A waveguide of width 5 with three bulges

x | 0 | 3 | 9 | 11 | 13 | 19 | 21 | 23 | 27 | 29 | 32 | 36
ceiling | 5 | 7 | 6 | 6 | 4 | 6 | 3 | 0 | 0 | 4 | 1 | −2
floor | 0 | 1 | −1 | −3 | −4 | −4 | −6 | −7 | −6 | −5 | −5 | −7

Two hard walls run straight between these heights, and level beyond them. Bound the eigenvalues λₙ of −∇² below the continuum.

Bounds are rounded outwards (lower ones down, upper ones up), and all levels with the potential V are rounded down. Gaps and percentages come from the printed numbers, and those over 300% keep two significant digits.

The continuum's edge is π²/25 = 0.3947842. A cross-section of width w costs at least V = π²/w², so the lowest level of −f″ + Vf is a lower bound. Trial states f(x) times the local transverse ground state instead see W = V + (π²(a² + ab + b²)/3 + (a − b)²/4)/w², where a and b are the floor's and ceiling's slopes. So every level of −f″ + Wf is an upper bound (Born–Huang).

x | w | a, b | Ww²
0 to 3 | 5 to 6 | 1/3, 2/3 | 34π²/27 + 1/36 = 12.46
3 to 9 | 6 to 7 | −1/3, −1/6 | 115π²/108 + 1/144 = 10.52
9 to 11 | 7 to 9 | −1, 0 | 4π²/3 + 1/4 = 13.41
11 to 13 | 9 to 8 | −1/2, −1 | 19π²/12 + 1/16 = 15.69
13 to 19 | 8 to 10 | 0, 1/3 | 28π²/27 + 1/36 = 10.26
19 to 21 | 10 to 9 | −1, −3/2 | 31π²/12 + 1/16 = 25.56
21 to 23 | 9 to 7 | −1/2, −3/2 | 25π²/12 + 1/4 = 20.81
23 to 27 | 7 to 6 | 1/4, 0 | 49π²/48 + 1/64 = 10.09
27 to 29 | 6 to 9 | 1/2, 2 | 11π²/4 + 9/16 = 27.70
29 to 32 | 9 to 6 | 0, −1 | 4π²/3 + 1/4 = 13.41
32 to 36 | 6 to 5 | −1/2, −3/4 | 67π²/48 + 1/64 = 13.79

At the energy edge − κ², the solution that decays on the left starts with f′/f = κ. By Sturm, a level lies lower exactly if f has a node or ends with f′/f < −κ. In unit steps, integrate with each step's least V at κ = 0.51, and with its largest W at κ = 0.44. The integration carries unrounded values.

to x | w there | least V | f′/f | largest W | f′/f
1 | 16/3 | 0.347 | 0.480 | 0.498 | 0.507
2 | 17/3 | 0.307 | 0.442 | 0.438 | 0.494
3 | 6 | 0.274 | 0.405 | 0.388 | 0.457
4 | 37/6 | 0.260 | 0.378 | 0.292 | 0.378
5 | 19/3 | 0.246 | 0.356 | 0.277 | 0.330
6 | 13/2 | 0.234 | 0.336 | 0.262 | 0.294
7 | 20/3 | 0.222 | 0.317 | 0.249 | 0.265
8 | 41/6 | 0.211 | 0.299 | 0.237 | 0.238
9 | 7 | 0.201 | 0.282 | 0.225 | 0.212
10 | 8 | 0.154 | 0.235 | 0.274 | 0.234
11 | 9 | 0.122 | 0.180 | 0.210 | 0.196
12 | 17/2 | 0.122 | 0.142 | 0.217 | 0.178
13 | 8 | 0.137 | 0.126 | 0.245 | 0.188
14 | 25/3 | 0.142 | 0.118 | 0.160 | 0.123
15 | 26/3 | 0.131 | 0.103 | 0.148 | 0.061
16 | 9 | 0.122 | 0.081 | 0.137 | −0.005
17 | 28/3 | 0.113 | 0.055 | 0.127 | −0.081
18 | 29/3 | 0.106 | 0.025 | 0.118 | −0.182
19 | 10 | 0.099 | −0.011 | 0.110 | −0.341
20 | 19/2 | 0.099 | −0.048 | 0.283 | −0.390
21 | 9 | 0.109 | −0.078 | 0.316 | −0.449
22 | 8 | 0.122 | −0.098 | 0.325 | −0.580
23 | 7 | 0.154 | −0.088 | 0.425 | −0.807
24 | 27/4 | 0.201 | −0.024 | 0.221 | −3.977
25 | 13/2 | 0.217 | 0.057 | 0.239 | node
26 | 25/4 | 0.234 | 0.145 | 0.258 | –
27 | 6 | 0.253 | 0.227 | 0.280 | –
28 | 15/2 | 0.175 | 0.218 | 0.770 | –
29 | 9 | 0.122 | 0.168 | 0.493 | –
30 | 8 | 0.122 | 0.133 | 0.210 | –
31 | 7 | 0.154 | 0.135 | 0.274 | –
32 | 6 | 0.201 | 0.177 | 0.372 | –
33 | 23/4 | 0.274 | 0.265 | 0.417 | –
34 | 11/2 | 0.299 | 0.336 | 0.456 | –
35 | 21/4 | 0.326 | 0.392 | 0.500 | –
36 | 5 | 0.358 | 0.440 | 0.552 | –

The first ends above −0.51 with no node, so no level is below 0.1346. The second has a node, so λ₁ ≤ 0.2012. These and finer steps give these levels, where with V only the first is a bound:

step | levels with V | with W
1 | 0.1420, 0.2026, 0.2362, 0.3001, 0.3595 | 0.1999, 0.2949, 0.3596
1/4 | 0.1470, 0.2119, 0.2480, 0.3076, 0.3675 | 0.1932, 0.2844, 0.3429, 0.38830
1/32 | 0.1485, 0.2147, 0.2519, 0.3099, 0.3699 | 0.1913, 0.2815, 0.3377, 0.3837

Cutting off a lead 1.5 widths down with a Robin wall of coefficient κ leaves a tail that costs at least its threshold minus κ². So λₙ is at least the smaller of that and the cut region's n-th level, which finite elements bound by Lehmann–Goerisch. The same functions, with tails that decay at the rate κ, give upper bounds. Binding is the edge minus the upper bound.

n | κ | lower | upper | binding/edge | gap/binding
1 | 0.4658 | 0.177690 | 0.177692 | 55.0% | 0.00092%
2 | 0.3655 | 0.261099 | 0.261105 | 33.9% | 0.0045%
3 | 0.3244 | 0.289482 | 0.289488 | 26.7% | 0.0057%
4 | 0.2255 | 0.343908 | 0.343914 | 12.9% | 0.012%
5 | 0.08663 | 0.387272 | 0.387277 | 1.90% | 0.067%

Neumann cuts at x = 0 and 36 leave level 6 at or above 0.4529, so exactly five levels lie below the edge. Of the binding energies of the first five, in steps of 1/32, V gives 113%, 135%, 136%, 167% and 330%, and W gives 94%, 85%, 54%, 22% and nothing.